Bound states of a network with nine attractive vertices and one lead

The wires are BC, DI, EF, FG, JK of length 1; CH, EH, JL of length 2; AB, AD, BE, CD, FI, GJ of length 3. A half-infinite lead starts at F. A continuous ψ has the energy ∫ψ′² + Σαψ(vertex)², with α = −3/2 at D, E, F, I and L; α = −1 at A and B; α = −1/2 at G and H; α = 0 at C, J and K. Count the levels λ = −κ² below the continuum, and bound them.

Bounds on λ and κ are rounded outwards (lower ones down, upper ones up), and for the supersolution κ coth κℓ is rounded down and κ/sinh κℓ up. Percentages and factors come from the printed bounds, and are rounded up.

For given vertex values, named after the vertices, the least energy is approached with ψ linear on the wires and nearly constant on the leads:

−A²/3 + 2B²/3 + 11C²/6 + D²/6 + E²/3 + 5F²/6 + 5G²/6 + H²/2 − I²/6 + 11J²/6 + K² − L² − 2AB/3 − 2AD/3 − 2BC − 2BE/3 − 2CD/3 − CH − 2DI − 2EF − EH − 2FG − 2FI/3 − 2GJ/3 − 2JK − JL
= (K − J)² − (L + J/2)² + (13/12)(J − 4G/13)² + (19/26)(G − 26F/19)² − (1/3)(A + B + D)² − (61/114)(F + 114E/61 + 38I/61)² + (1/2)(H − C − E)² + (5/122)(I − 122D/5 + 76E/5)² + (B − C + D/3 − E/3)² + (1/3)(C − 5E/2)² − (2161/90)(D − 1378E/2161)² − (1709/8644)E².

With five negative squares, there are exactly five negative levels.

Cutting every wire at its midpoint lowers all levels, and forcing ψ = 0 at a vertex's neighbours raises the lowest. Either way, each attractive vertex is left at the centre of a star, whose κ solves one equation.

vertex | cut star | pinned star
A | κ[2 tanh(3κ/2)] = 1, κ ≤ 0.661 | κ[2 coth(3κ)] = 1, κ ≥ 0.429
B | κ[tanh(κ/2) + 2 tanh(3κ/2)] = 1, κ ≤ 0.589 | unbound: Σ1/ℓ = 5/3 ≥ 1
D | κ[tanh(κ/2) + 2 tanh(3κ/2)] = 3/2, κ ≤ 0.756 | unbound: Σ1/ℓ = 5/3 ≥ 3/2
E | κ[tanh(κ/2) + tanh(κ) + tanh(3κ/2)] = 3/2, κ ≤ 0.8 | unbound: Σ1/ℓ = 11/6 ≥ 3/2
F | κ[1 + 2 tanh(κ/2) + tanh(3κ/2)] = 3/2, κ ≤ 0.637 | unbound: Σ1/ℓ = 7/3 ≥ 3/2
G | κ[tanh(κ/2) + tanh(3κ/2)] = 1/2, κ ≤ 0.538 | unbound: Σ1/ℓ = 4/3 ≥ 1/2
H | κ[2 tanh(κ)] = 1/2, κ ≤ 0.522 | unbound: Σ1/ℓ = 1 ≥ 1/2
I | κ[tanh(κ/2) + tanh(3κ/2)] = 3/2, κ ≤ 1.065 | κ[coth(κ) + coth(3κ)] = 3/2, κ ≥ 0.363
L | κ[tanh(κ)] = 3/2, κ ≤ 1.622 | κ[coth(2κ)] = 3/2, κ ≥ 1.49

So −2.64 ≤ λ₁ ≤ −2.22.

For given vertex values, the least energy plus κ²∫ψ² is a quadratic form. Its matrix Q has the diagonal α + κ×(leads) + Σκ coth κℓ and the off-diagonals −κ/sinh κℓ. At κ = 1.5, (κ coth κℓ, κ/sinh κℓ) is (1.657, 0.705) for ℓ = 1; (1.507, 0.150) for ℓ = 2; (1.500, 0.034) for ℓ = 3. Rounded down and applied to (1, 1, 1, 1, 1, 1, 1, 1, 1, 1, 1, 22), Q gives

A: 2.000×1 − 0.034×(1 + 1) = 1.932
B: 3.657×1 − 0.034×(1 + 1) − 0.705×1 = 2.884
C: 4.664×1 − 0.705×1 − 0.034×1 − 0.150×1 = 3.775
D: 3.157×1 − 0.034×(1 + 1) − 0.705×1 = 2.384
E: 3.164×1 − 0.034×1 − 0.705×1 − 0.150×1 = 2.275
F: 4.814×1 − 0.705×(1 + 1) − 0.034×1 = 3.37
G: 2.657×1 − 0.705×1 − 0.034×1 = 1.918
H: 2.514×1 − 0.150×(1 + 1) = 2.214
I: 1.657×1 − 0.705×1 − 0.034×1 = 0.918
J: 4.664×1 − 0.034×1 − 0.705×1 − 0.150×22 = 0.625
K: 1.657×1 − 0.705×1 = 0.952
L: 0.007×22 − 0.150×1 = 0.004

Such a positive vector with no negative row (a supersolution) makes Q positive semidefinite, so λ₁ ≥ −2.25. In general Q has one negative pivot for each level below −κ². Take the pivots from A to L.

At κ = 1.498 they are 2.00, 3.65, 4.52, 3.15, 3.16, 4.65, 2.55, 2.50, 1.50, 4.66, 1.55, 0.00033, and at 1.497 the negative one is L's −0.00066, so −2.2441 ≤ λ₁ ≤ −2.2410.
At κ = 0.843 they are 0.708, 1.91, 2.57, 1.40, 1.47, 2.11, 1.20, 1.17, 0.00069, 2.90, 0.953, −0.643, and at 0.842 the negative ones are I's −0.0022 and L's −0.64, so −0.7107 ≤ λ₂ ≤ −0.7089.
At κ = 0.591 they are 0.252, 1.20, 1.71, 0.605, 0.896, 0.950, 0.302, −0.356, 0.140, 0.746, −0.080, 2.19, and at 0.59 the negative ones are H's −0.40, J's −2.4 and L's −0.74, so −0.3493 ≤ λ₃ ≤ −0.3481.
At κ = 0.483 they are 0.079, 0.423, 0.076, −49.0, 0.754, 0.448, −0.950, 1.25, 0.033, 1.89, 0.586, −1.03, and at 0.482 the negative ones are C's −0.024, G's −0.99, K's −6.4 and L's −0.60, so −0.23329 ≤ λ₄ ≤ −0.23232.
At κ = 0.0271 they are −0.332, 1.00, 0.837, 0.391, 0.061, −15.5, 0.899, 0.042, −4.98, 0.750, −0.333, 0.00078, and at 0.027 the negative ones are A's −0.33, F's −16, I's −5.0, K's −0.34 and L's −0.0039, so −0.0007345 ≤ λ₅ ≤ −0.0007290.

Against those upper bounds, κ² of the deepest cut stars overstates the binding energies by at most 18%, 60%, 84%, a factor of 2.5 and a factor of 600, and the supersolution, with κ set just above the numerical ground state's, overstates the first by at most 0.41%.